A one-dimensional mixture of two Bose gases and two Fermi gases with contact repulsion

Spinless particles fill an infinite line, with ħ = 1, total density 1 and pair potentials λc δ(x − x′). We bound the ground-state energy per particle, E, at λ = 0.02, 0.2, 0.5 and 10.

Species | Density | Mass | c with A | c with B | c with C | c with D
A (boson) | 0.1 | 1 | 2 | 2 | 4 | 2
B (boson) | 0.5 | 2 | 2 | 4 | 2 | 4
C (fermion) | 0.3 | 1 | 4 | 2 | – | 1
D (fermion) | 0.1 | 1.25 | 2 | 4 | 1 | –

Bounds on E and e(γ) are rounded outwards (lower ones down, upper ones up). Gaps come from the printed numbers.

A Lieb–Liniger gas of density n, inverse mass μ and coupling g has the energy density μn³e(γ)/2, with γ = g/(μn). Here e rises from γ at weak coupling to π²/3, and is enclosed from its integral equation, at the unrounded γ. The lowest state of any symmetry is bosonic, so this is a lower bound for any set of species that share μ and g. Split H into such pieces, where the μ's of those that hold a species add to at most its 1/mass, and the g's of those that hold a pair to at most its λc. The pieces' energies add to a lower bound. Like fermions never meet, so their coupling counts as ∞.

λ | Piece | n | μ | g | γ | e(γ) ≥ | Energy
0.02 | ABCD | 1 | 0.03 | 0.02 | 0.667 | 0.4640 | 0.00696
0.02 | ABC | 0.9 | 0.027 | 0.02 | 0.823 | 0.5493 | 0.00541
0.02 | BD | 0.6 | 0.36 | 0.04 | 0.185 | 0.1535 | 0.00597
0.02 | C | 0.3 | 0.943 | ∞ | ∞ | 3.289 | 0.04187
0.02 | D | 0.1 | 0.41 | ∞ | ∞ | 3.289 | 0.00067
So E ≥ 0.0608. Unused coupling: AC 0.04, AD 0.02, BD 0.02.
0.2 | ABCD | 1 | 0.15 | 0.2 | 1.33 | 0.7923 | 0.0594
0.2 | ABC | 0.9 | 0.13 | 0.2 | 1.71 | 0.9447 | 0.0448
0.2 | BD | 0.6 | 0.218 | 0.4 | 3.06 | 1.367 | 0.0322
0.2 | C | 0.3 | 0.72 | ∞ | ∞ | 3.289 | 0.0320
0.2 | D | 0.1 | 0.432 | ∞ | ∞ | 3.289 | 0.0007
So E ≥ 0.169. Unused coupling: AC 0.4, AD 0.2, BD 0.2.
0.5 | ABCD | 1 | 0.2 | 0.5 | 2.50 | 1.211 | 0.1211
0.5 | ABC | 0.9 | 0.16 | 0.5 | 3.47 | 1.468 | 0.0856
0.5 | BD | 0.6 | 0.138 | 1 | 12.1 | 2.438 | 0.0363
0.5 | C | 0.3 | 0.64 | ∞ | ∞ | 3.289 | 0.0284
0.5 | D | 0.1 | 0.462 | ∞ | ∞ | 3.289 | 0.0008
So E ≥ 0.272. Unused coupling: AC 1, AD 0.5, BD 0.5.
10 | ABCD | 1 | 0.5 | 10 | 20.0 | 2.724 | 0.6810
10 | AC | 0.4 | 0.5 | 10 | 50.0 | 3.042 | 0.0487
10 | D | 0.1 | 0.3 | ∞ | ∞ | 3.289 | 0.0005
So E ≥ 0.730. Unused coupling: AB 10, AC 20, AD 10, BB 30, BC 10, BD 30.

From above, a group of species shares one Lieb–Liniger wavefunction, with μ averaged over its particles and g over its pairs. Groups that overlap are independent, and add the mean field λc n n′ for each two of their species. Separate domains divide the line; n is then the density inside one, and its energy is weighted by its share.

λ | Group | Domain (share) | n | μ | g | γ | e(γ) ≤ | Energy
0.02 | A | 1 (1) | 0.1 | 1 | 0.04 | 0.400 | 0.3030 | 0.00015
0.02 | B | 1 (1) | 0.5 | 0.5 | 0.08 | 0.320 | 0.2498 | 0.00781
0.02 | C | 1 (1) | 0.3 | 1 | ∞ | ∞ | 3.290 | 0.04442
0.02 | D | 1 (1) | 0.1 | 0.8 | ∞ | ∞ | 3.290 | 0.00132
Mean field adds 0.01540, so E ≤ 0.0691.
0.2 | A | 1 (0.08) | 1.25 | 1 | 0.4 | 0.320 | 0.2498 | 0.0195
0.2 | B | 2 (0.92) | 25/46 | 0.5 | 0.8 | 2.94 | 1.338 | 0.0494
0.2 | C | 2 (0.92) | 15/46 | 1 | ∞ | ∞ | 3.290 | 0.0525
0.2 | D | 2 (0.92) | 5/46 | 0.8 | ∞ | ∞ | 3.290 | 0.0016
Mean field adds 0.1152, so E ≤ 0.239.
0.5 | A | 1 (0.21) | 10/21 | 1 | 1 | 2.10 | 1.085 | 0.0123
0.5 | D | 1 (0.21) | 10/21 | 0.8 | ∞ | ∞ | 3.290 | 0.0298
0.5 | B | 2 (0.79) | 50/79 | 0.5 | 2 | 6.32 | 1.961 | 0.0982
0.5 | C | 2 (0.79) | 30/79 | 1 | ∞ | ∞ | 3.290 | 0.0712
Mean field adds 0.2375, so E ≤ 0.449.
10 | A | 1 (0.11) | 10/11 | 1 | 20 | 22.0 | 2.769 | 0.1144
10 | B | 2 (0.44) | 25/22 | 0.5 | 40 | 70.4 | 3.111 | 0.5022
10 | C | 3 (0.34) | 15/17 | 1 | ∞ | ∞ | 3.290 | 0.3842
10 | D | 4 (0.11) | 10/11 | 0.8 | ∞ | ∞ | 3.290 | 0.1088
So E ≤ 1.110.

Method | λ = 0.02 | λ = 0.2 | λ = 0.5 | λ = 10
E ≥, pieces of one species (0.03 s per λ) | 0.0536 | 0.090 | 0.113 | 0.147
E ≥, pieces of up to two species (0.1 s) | 0.0579 | 0.139 | 0.214 | 0.448
E ≥, pieces of up to three species (0.1 s) | 0.0606 | 0.164 | 0.258 | 0.633
E ≥, pieces of up to four species (0.2 s) | 0.0608 | 0.169 | 0.272 | 0.730
E ≤, all independent | 0.0691 | 0.245 | 0.499 | 7.848
E ≤, one group | 1.2009 | 1.201 | 1.201 | 1.201
E ≤, all apart | 0.2147 | 0.483 | 0.673 | 1.110
E ≤, best grouping | 0.0691 | 0.239 | 0.449 | 1.110
best gap/upper bound | 12% | 29% | 39% | 34%